The ground-state spin of Fe₁₅ as a polyhedron of 6 triangles and 5 hexagons

All 15 sites are Fe³⁺ (s = 5/2). H = Σ J Sᵢ·Sⱼ over 24 bonds (model values, cm⁻¹):
J = 40 on 1–2, 4–5, 6–7, 8–9, 11–12, 13–15
J = 10 on 1–3, 1–15, 2–3, 2–11, 3–4, 3–5, 4–9, 5–6, 6–14, 7–8, 7–14, 8–10, 9–10, 10–11, 10–12, 12–13, 13–14, 14–15
Without diagonalizing, which total spin from 1/2 to 75/2 has the least energy E(S)? M is the total Sᶻ.

Bounds are rounded outwards (lower ones down, upper ones up). Differences and the percentage come from the printed bounds.

Lieb–Mattis fails on the loop 1–2–3–1, with its 3 antiferromagnetic bonds. A best collinear state turns 2, 4, 6, 8, 12, 15 down and frustrates 1–3, 3–5, 7–14, 9–10, 10–11, 13–14, for an energy −2625 + 2×375 = −1875 and |M| = 15/2. Others tie with it at |M| = 5/2. A matrix-product state certifies E(5/2) ≤ −2331.6. Any sector with a lower bound above that is out.

Split H − 70M into solvable pieces and their symmetry images, whose minima add up to a lower bound. S(A) sums the spins on the sites A, and a ⊗ b → c gives the sizes of two spins and of their sum. M′ is a piece's own M:
  20 S₁·S₂ − 35M′ is least at 5/2 ⊗ 5/2 → 1: 20×(−7.75) − 35×1 = −190; likewise S₄·S₅, S₆·S₇, S₈·S₉, S₁₁·S₁₂ and S₁₃·S₁₅
  5 S₁·S(2,15) is least at 5/2 ⊗ 5 → 5/2: 5×(−15) = −75 [12 images]
  5 S(1,2,3)² − 35M′ is least at spin 5/2: 5×8.75 − 35×(5/2) = −43.75; likewise S(3,4,5)², S(6,7,14)², S(8,9,10)², S(10,11,12)² and S(13,14,15)²
Bonds in several pieces get their full J: 20 + 10 + 2×5 = 40 on 1–2; 2×5 = 10 on 1–15 (and bonds equivalent by symmetry). The pieces' fields total 2×35 = 70 on every site. Subtract the squares' s(s+1) terms, 787.5. The sum is −6×190 − 12×75 − 6×43.75 − 787.5 = −3090, so at M = S, E(S) ≥ −3090 + 70S. That reaches −2331.6 at S ≈ 10.83, and excludes S ≥ 23/2.

A moment bound minimizes ⟨H⟩ requiring only ⟨O†O⟩ ≥ 0 for spin polynomials O of a given degree (at degree 3, scalars and vectors on connected sites), and that S² acts as S(S+1) in the moments used. Optimality adds two facts about a sector's lowest state: ⟨[H, Sᵢ·Sⱼ×Sₖ]⟩ = 0, and ⟨[O, [H, O]]⟩ ≥ 0 for O = Σ c Sᵢ·Sⱼ. Certified bounds on E(S) (costs are for S = 1/2), with a dash where one wasn't run:
S | multiplets | degree 1 (13 moments, <0.1 s) ≥ | degree 2 (523, 0.8 s) ≥ | + optimality (523, 2 s) ≥ | + degree 3 (1827, 5 s) ≥ | trial ≤
1/2 | 6.1×10⁸ | −2690.4 | −2369.4 | −2363.4 | −2347.1 | −2331.0
3/2 | 1.2×10⁹ | −2689.1 | −2368.8 | −2362.8 | −2346.8 | −2327.8
5/2 | 1.7×10⁹ | −2687.0 | −2366.9 | −2360.9 | −2345.6 | −2331.6
7/2 | 2.1×10⁹ | −2684.1 | −2363.4 | −2357.8 | −2343.6 | −2325.6
9/2 | 2.3×10⁹ | −2680.4 | −2358.1 | −2353.1 | −2340.6 | −2319.6
11/2 | 2.5×10⁹ | −2675.8 | −2350.7 | −2346.4 | −2336.0 | −2322.6
13/2 | 2.5×10⁹ | −2666.1 | −2340.4 | −2335.9 | −2327.1 | –
15/2 | 2.5×10⁹ | −2648.1 | −2320.9 | – | – | –
17/2 | 2.3×10⁹ | −2621.7 | −2281.9 | – | – | –
19/2 | 2.1×10⁹ | −2587.0 | −2233.9 | – | – | –
21/2 | 1.8×10⁹ | −2543.9 | −2177.1 | – | – | –
The spins not listed are already excluded.

Degree 1 removes none; degree 2 removes S = 15/2 to 21/2; optimality removes none; degree 3 removes S = 13/2. E(5/2) is enclosed to 14 cm⁻¹ (0.60% of 2331.6). The bounds don't decide among S = 1/2 to 11/2. The trial energy for S = 1/2 is 0.6 cm⁻¹ above that for 5/2, and E(1/2) is enclosed to 16.1.